A Delsarte–Yudin test of an eigenspace embedding of the local McLaughlin graph as a ground state of exp(−2r)/r on S²⁰

N = 162 classical particles lie on the unit sphere in ℝ²¹, and r is the chord between two. The energy E sums exp(−2r)/r over all 13041 pairs, and E₀ is its minimum. The candidate is the vertices of the local McLaughlin graph, which is distance-regular with intersection array {56, 45; 1, 24}, projected on the eigenspace −16 of its adjacency matrix and normalized.

Bounds are rounded outwards (lower ones down, upper ones up).

A vertex has 56, 105 others at graph distances 1, 2. The eigenvalue equation for the inner products t_i at distance i reads 56t₁ = −16, 1 + 10t₁ + 45t₂ = −16t₁, so they are −2/7, 1/7. Their squares sum to 54/7 over all vertices, which confirms the dimension 162/(54/7) = 21.

Write exp(−2r)/r as f(t), with t = x·y = 1 − r²/2. The zonal polynomials of S²⁰ are P₁ = t, P₂ = (21t² − 1)/20, P₃ = (23t³ − 3t)/20, P₄ = (575t⁴ − 138t² + 3)/440, … Decimals are calculated from unrounded values, and then rounded.
t | partners n | f | P₂ | P₃ | P₄
−2/7 | 56 | 0.025238979 | 1/28 | 11/686 | −2129/211288
1/7 | 105 | 0.055681188 | −1/35 | −31/1715 | 127/132055
So E/N = ½ Σ n f = 3.6299538. The candidate's structure factors S_k = 1 + Σ n P_k are S₁ = 0, S₂ = 0, S₃ = 0, S₄ = 2025/3773, so it's a 3-design. Any configuration's S_k are sums of squares, and for h = Σ c_k P_k,
2E/N = 162c₀ − h(1) + Σ n (f − h) + Σ_(k≥1) c_k S_k.
A bound needs h ≤ f and c₁, c₂, … ≥ 0.

Equality needs h to touch f at each of the candidate's values of t, tangentially. That takes degree 3, which the design's strength covers. The divided differences of f at −2/7, −2/7, 1/7, 1/7 are
order 0: 0.025238979, 0.025238979, 0.055681188, 0.055681188
order 1: 0.041293695, 0.071031821, 0.11753511
order 2: 0.06938896, 0.10850768
order 3: 0.091277011
Newton's products expand as
t + 2/7 = 2/7 + P₁
(t + 2/7)² = 19/147 + (4/7) P₁ + (20/21) P₂
(t + 2/7)²(t − 1/7) = 3/343 + (3/23) P₁ + (20/49) P₂ + (20/23) P₃
So h = 0.04680416 + 0.092850227 P₁ + 0.10334065 P₂ + 0.079371314 P₃. The slack f − h = (t + 2/7)²(t − 1/7)² f⁽⁴⁾(ξ)/24 is nonnegative, like every derivative of f.

Hence E₀/N ≥ (162c₀ − h(1))/2 ≈ (162 × 0.04680416 − 0.32236635)/2. Both slack sums vanish exactly on the candidate, so it is a ground state, and 3.629953 ≤ E₀/N ≤ 3.629954. Newton's products have no negative coefficient on P₁, P₂, …, so the proof works for every f with nonnegative derivatives: the candidate is universally optimal in Cohn and Kumar's sense.

Lower degrees give 3.32 (degree 1, contacts at −0.006) and 3.48 (degree 2, contacts at −1, 0.036).